Handy–Bessis bounds for the potential 1/r + 0.5r² + r⁴ inside a hard wall at r = 3 (four dimensions, ℓ = 1)

A particle in four dimensions has H = p² + V(r) inside a hard wall at r = 3, with V = 1/r + 0.5r² + r⁴ and ħ = 2m = 1. Its angular momentum is ℓ = 1. Bound the lowest level of this sector, E₀.

Bounds, including derived ones, are rounded outwards (lower ones down, upper ones up). Widths and widening factors come from the printed numbers.

The reduced radial function u obeys −u″ + Uu = Eu, with U = 3.75r⁻² + r⁻¹ + 0.5r² + r⁴, and vanishes at the origin like r^(5/2). The lowest state has no node, so μₜ = ∫rᵗ Gu dr, with G = r^(5/2), are the moments of a positive measure. For a test function Gh, (H − E)Gh = GR with
  R = −h″ − 5r⁻¹h′ + (r⁴ + 0.5r² + r⁻¹ − E)h.
At E = E₀, ∫GRu dr = −σh(3), where σ = r^(5/2) |u′| at r = 3. Taking h = rᵗ gives
  μₜ₊₄ + 0.5μₜ₊₂ − Eμₜ + μₜ₋₁ − t(t + 4)μₜ₋₂ + σ·3ᵗ = 0
With μ₀ = 1, in terms of E, μ₁, μ₋₁, μ₂, μ₃ and μ₄,
  σ = E − μ₋₁ − 0.5μ₂ − μ₄
  μ₅ = −1 − 3E + Eμ₁ + 8μ₋₁ + 1.5μ₂ − 0.5μ₃ + 3μ₄
  μ₆ = 12 − 9E − μ₁ + 9μ₋₁ + 4.5μ₂ + Eμ₂ + 8.5μ₄
  μ₇ = 0.5 − 25.5E + 21μ₁ − 0.5Eμ₁ + 23μ₋₁ + 11.75μ₂ + 0.25μ₃ + Eμ₃ + 25.5μ₄

Their Hankel matrix must be positive, also when weighted by 3r⁻¹ − 1. For instance,
  μ₃μ₅ − μ₄² = −μ₃ − 3Eμ₃ + Eμ₁μ₃ + 1.5μ₂μ₃ − 0.5μ₃² + 3μ₃μ₄ + 8μ₃μ₋₁ − μ₄² ≥ 0
Where that fails, some h has R > 0 and is not negative at a wall, which the integral above forbids at E₀. At E = 8.4,
  h = r² − 4r + 4.3
  h′ = 2r − 4
  h″ = 2
  R = r⁶ − 4r⁵ + 4.8r⁴ − 2r³ − 6.25r² + 34.6r − 52.12 + 24.3r⁻¹
R is positive for 0 < r < 3, with minimum 0.15 at r ≈ 1.13. As h > 0 too, the local energy E + R/h exceeds E, and E₀ > 8.4 (Barta).
At E = 10.55,
  h = −r⁸ − 100r⁷ + 1290r⁶ − 6250r⁵ + 14550r⁴ − 15900r³ + 6450r² − 2870r + 4926
  h′ = −8r⁷ − 700r⁶ + 7740r⁵ − 31250r⁴ + 58200r³ − 47700r² + 12900r − 2870
  h″ = −56r⁶ − 4200r⁵ + 38700r⁴ − 125000r³ + 174600r² − 95400r + 12900
  R = −r¹² − 100r¹¹ + 1289.5r¹⁰ − 6300r⁹ + 15205.55r⁸ − 17971r⁷ + 111.5r⁶ + 64107.5r⁵ − 229001.5r⁴ + 462110r³ − 547084.5r² + 370628.5r − 132239.3 + 19276r⁻¹
R is positive for 0 < r < 3, with minimum 1.6 at r ≈ 1.80. Also h > 0, so E₀ > 10.55.
At E = 13,
  h = r⁴ − 6r³ + 11r² − 3.4r − 5.1
  h′ = 4r³ − 18r² + 22r − 3.4
  h″ = 12r² − 36r + 22
  R = r⁸ − 6r⁷ + 11.5r⁶ − 6.4r⁵ − 12.6r⁴ + 77.3r³ − 183.55r² + 181.2r − 69.1 + 11.9r⁻¹
R is positive for 0 < r < 3, with minimum 0.13 at r ≈ 1.59. Here h(3) = 2.7, and h changes sign at r ≈ 1.87. Kept only where h < 0, so that hR < 0, the test function is a trial state of energy below E, so E₀ < 13.
At E = 10.7,
  h = r⁸ − 80r⁶ + 470r⁵ − 1057r⁴ + 780r³ + 390r² − 306.5r − 460.8
  h′ = 8r⁷ − 480r⁵ + 2350r⁴ − 4228r³ + 2340r² + 780r − 306.5
  h″ = 56r⁶ − 2400r⁴ + 9400r³ − 12684r² + 4680r + 780
  R = r¹² − 79.5r¹⁰ + 470r⁹ − 1107.7r⁸ + 1016r⁷ + 621.5r⁶ − 5025.5r⁵ + 16314.1r⁴ − 30706.25r³ + 30200.6r² − 12710.45r − 55.94 + 1071.7r⁻¹
R is positive for 0 < r < 3, with minimum 0.98 at r ≈ 1.58. Here h(3) = 23.7, and h changes sign at r ≈ 2.34, so E₀ < 10.7.
The table has the best bounds found as more moments are used, each with an exactly checked h. Diagonalization guides the search for E. The interval's width is relative to the first excitation energy in this sector, E₁ − E₀ ≈ 9.66.

moments up to | matrix size | E₀ | width | seconds
r⁴ | 3 | ≥ 1.9 | — | 0.03
r⁶ | 4 | ≥ 9.0 | — | 0.04
r⁸ | 5 | [9.6, 12.3] | 0.28 | 0.05
r¹⁰ | 6 | [10.33, 10.85] | 0.054 | 0.07
r¹² | 7 | [10.567, 10.67] | 0.011 | 0.08
r¹⁴ | 8 | [10.592, 10.609] | 0.0018 | 0.1
r¹⁶ | 9 | [10.6021, 10.6044] | 2.4×10⁻⁴ | 0.1
r²⁰ | 11 | [10.602927, 10.602960] | 3.4×10⁻⁶ | 0.2
r²⁴ | 13 | [10.60293985, 10.60294018] | 3.4×10⁻⁸ | 0.3

With moments up to r¹⁰: leaving out the matrix weighted by 3r⁻¹ − 1 widens the interval to [5.4, 18.5], by a factor of 25. Leaving out the sign of σ widens the interval to [10.09, 10.85], by a factor of 1.5.

Let E* be the lowest level for ℓ = 2. With test functions r^(7/2) h, and now μₜ = ∫rᵗ r^(7/2) u dr and σ = r^(7/2) |u′| at r = 3,
  R = −h″ − 7r⁻¹h′ + (r⁴ + 0.5r² + r⁻¹ − E)h
  μₜ₊₄ + 0.5μₜ₊₂ − Eμₜ + μₜ₋₁ − t(t + 6)μₜ₋₂ + σ·3ᵗ = 0
  σ = E − μ₋₁ − 0.5μ₂ − μ₄
  μ₅ = −1 − 3E + Eμ₁ + 10μ₋₁ + 1.5μ₂ − 0.5μ₃ + 3μ₄
  μ₆ = 16 − 9E − μ₁ + 9μ₋₁ + 4.5μ₂ + Eμ₂ + 8.5μ₄
At E = 14,
  h = r⁶ − 50r⁴ + 200r³ − 200r² − 210r + 360.2
  h′ = 6r⁵ − 200r³ + 600r² − 400r − 210
  h″ = 30r⁴ − 600r² + 1200r − 400
  R = r¹⁰ − 49.5r⁸ + 200r⁷ − 239r⁶ − 109r⁵ + 888.2r⁴ − 2955r³ + 5180.1r² − 2660r − 2052.8 + 1830.2r⁻¹
R is positive for 0 < r < 3, with minimum 0.29 at r ≈ 1.21. Also h > 0, so E* > 14.
At E = 14.8,
  h = r⁶ − 13.5r⁵ + 73r⁴ − 198r³ + 270.5r² − 151.5r + 4.54
  h′ = 6r⁵ − 67.5r⁴ + 292r³ − 594r² + 541r − 151.5
  h″ = 30r⁴ − 270r³ + 876r² − 1188r + 541
  R = r¹⁰ − 13.5r⁹ + 73.5r⁸ − 204.75r⁷ + 292.2r⁶ − 49.7r⁵ − 1026.11r⁴ + 3670.15r³ − 7119.13r² + 7858.7r − 4546.692 + 1065.04r⁻¹
R is positive for 0 < r < 3, with minimum 0.056 at r ≈ 1.67. Here h(3) = 0.04, and h changes sign at r ≈ 0.0317 and 2.46, so E* < 14.8.
Moments up to r²⁴ put E* in [14.57474390, 14.57474412], and E* − E₀ in [3.97180372, 3.97180427].